The order of the levels of a one-electron model of Cs⁺

In the continuum in three dimensions, H = −½∇² + V(r) in atomic units, with V(r) = −(2 + 53/(1 + 3.8(e^(1.4r) − 1)))/r. The parameters are round model values. A level's label starts with its number of radial nodes plus ℓ + 1. In what order do the bound levels come, as 54 spin-½ particles fill them, and how short a proof does each step have?

Bounds are rounded outwards (lower ones down, upper ones up), and each staircase's heights away from the curve that it bounds, sometimes with an extra margin. Gaps between levels come from the printed numbers.

At a fixed energy ε, w = √r times the radial function obeys w″ = Qw in the variable ln r, with Q = (ℓ + ½)² + 2r²(V − ε). By Sturm's theorem its zeros count the sector's levels below ε, and raising Q can only remove zeros. So a staircase above Q can prove that one level is below ε, and a staircase below Q that the next is above. The table lists consecutive levels from a validated integration, leaving out the deepest, with the running number of states. It then gives the gap to the next level, between the middles of their intervals and relative to the lower one's binding energy, a separating ε, and the fewest steps found for the two staircases, with at most 60 each and round radii.

level | E between | states | gap | ε | steps
3p | −33.11 and −33.10 | 18 | 27% | −27 | 25 + 18
3d | −24.01 and −24.00 | 28 | 72% | −15 | 8 + 12
4s | −6.813 and −6.812 | 30 | 24% | – | none found
4p | −5.185 and −5.184 | 36 | 54% | −3.2 | 19 + 22
4d | −2.362 and −2.361 | 46 | 56% | −1.7 | 26 + 27
5s | −1.028 and −1.027 | 48 | 35% | – | none found
5p | −0.6640 and −0.6639 | 54 | 54% | −0.41 | 18 + 25
6s | −0.3037 and −0.3036 | 56 | 15% | – | none found
5d | −0.2571 and −0.2570 | 66 | 9.3% | – | none found
6p | −0.2331 and −0.2330 | 72 | – | – | –
In this model the 54 particles close the 5p shell, at least 0.360 below 6s.

Two of these pairs of staircases are written out below. On a step of height ±k², let a be k times its length in ln r. Then y = w′/w becomes k(y + k tanh a)/(k + y tanh a) for +k², and k(y − k tan a)/(k + y tan a) for −k². A finite first step starts w at y = k, and the last step adds a zero if it's entered with y < −k. A wall is an infinitely high step, which starts w at zero or ends the count. Each row gives the radius where a step ends, its height (proved in interval arithmetic), a, the new y and the zeros so far. The proof itself uses unrounded a and y.

For 3d < −15, Q = 6.25 − 4r + 30r² − 530r/(19e^(1.4r) − 14), and a staircase above Q must give at least one zero:
r | height | a | y | zeros
0.072 | 6.26 | – | 2.502 | 0
0.12 | 0.68 | 0.4212 | 1.282 | 0
0.17 | −1.3 | 0.3971 | 0.5462 | 0
0.34 | −2.47 | 1.089 | −1.478 | 0
0.43 | −0.93 | 0.2265 | −2.630 | 0
0.57 | 3.01 | 0.4890 | −5.892 | 0
0.96 | 21.42 | 2.413 | 5.291 | 1
∞ | wall | – | – | 1

For 4s > −15, Q = 0.25 − 4r + 30r² − 530r/(19e^(1.4r) − 14), and a staircase below Q must give at most three zeros:
r | height | a | y | zeros
0.00135 | 0.1 | – | 0.3162 | 0
0.0033 | −0.11 | 0.2964 | 0.1664 | 0
0.0057 | −0.36 | 0.3279 | −0.03443 | 0
0.0087 | −0.67 | 0.3461 | −0.3347 | 0
0.013 | −1.09 | 0.4193 | −0.9335 | 0
0.0205 | −1.78 | 0.6077 | −3.625 | 0
0.055 | −4.35 | 2.058 | 0.07194 | 1
0.083 | −5.87 | 0.9970 | −3.515 | 1
0.47 | −9.1 | 5.230 | 0.5837 | 3
0.6 | −5.99 | 0.5977 | −0.9312 | 3
0.77 | −1.95 | 0.3484 | −1.898 | 3
∞ | 5.2 | – | k ≈ 2.280 | 3

For 5p < −0.41, Q = 2.25 − 4r + 0.82r² − 530r/(19e^(1.4r) − 14), and a staircase above Q must give at least four zeros:
r | height | a | y | zeros
0.0185 | 2.3 | – | 1.517 | 0
0.03 | 0.4 | 0.3057 | 0.9959 | 0
0.039 | −0.6 | 0.2032 | 0.6611 | 0
0.05 | −1.3 | 0.2833 | 0.2817 | 0
0.064 | −2.1 | 0.3577 | −0.2424 | 0
0.08 | −3 | 0.3865 | −1.005 | 0
0.17 | −3.9 | 1.489 | 4.827 | 1
0.23 | −7.3 | 0.8167 | 0.6721 | 1
0.31 | −8.6 | 0.8754 | −2.230 | 1
0.91 | −9.6 | 3.337 | −3.312 | 2
1.75 | −6.7 | 1.693 | 1.557 | 3
2.15 | −5.6 | 0.4871 | 0.2249 | 3
2.7 | −4.3 | 0.4723 | −0.7907 | 3
3.3 | −2.9 | 0.3417 | −1.673 | 3
4.1 | −0.7 | 0.1816 | −2.886 | 3
5.3 | 4 | 0.5134 | −6.102 | 3
8.5 | 27.5 | 2.477 | 6.324 | 4
∞ | wall | – | – | 4

For 6s > −0.41, Q = 0.25 − 4r + 0.82r² − 530r/(19e^(1.4r) − 14), and a staircase below Q must give at most five zeros:
r | height | a | y | zeros
0.00042 | 0.2 | – | 0.4472 | 0
0.00135 | 0.1 | 0.3692 | 0.3727 | 0
0.0032 | −0.1 | 0.2729 | 0.2137 | 0
0.005 | −0.3 | 0.2444 | 0.07024 | 0
0.0069 | −0.5 | 0.2277 | −0.09153 | 0
0.01 | −0.8 | 0.3319 | −0.4144 | 0
0.013 | −1.1 | 0.2752 | −0.7997 | 0
0.017 | −1.5 | 0.3286 | −1.566 | 0
0.024 | −2.1 | 0.4997 | −5.747 | 0
0.047 | −3.9 | 1.327 | 1.278 | 1
0.059 | −4.7 | 0.4930 | 0.08637 | 1
0.075 | −5.7 | 0.5729 | −1.420 | 1
0.097 | −6.8 | 0.6708 | −6.146 | 1
0.185 | −9.7 | 2.011 | 0.09023 | 2
0.235 | −10.7 | 0.7825 | −3.078 | 2
0.99 | −12.5 | 5.085 | 1.851 | 4
1.25 | −11.4 | 0.7874 | −0.9922 | 4
2.25 | −10.5 | 1.905 | 4.435 | 5
2.8 | −7.4 | 0.5949 | 1.234 | 5
3.3 | −6.1 | 0.4058 | 0.1419 | 5
3.9 | −5 | 0.3735 | −0.7167 | 5
4.6 | −3.4 | 0.3044 | −1.476 | 5
5.5 | −1.1 | 0.1874 | −2.285 | 5
6.8 | 2.9 | 0.3613 | −3.167 | 5
∞ | 10.9 | – | k ≈ 3.302 | 5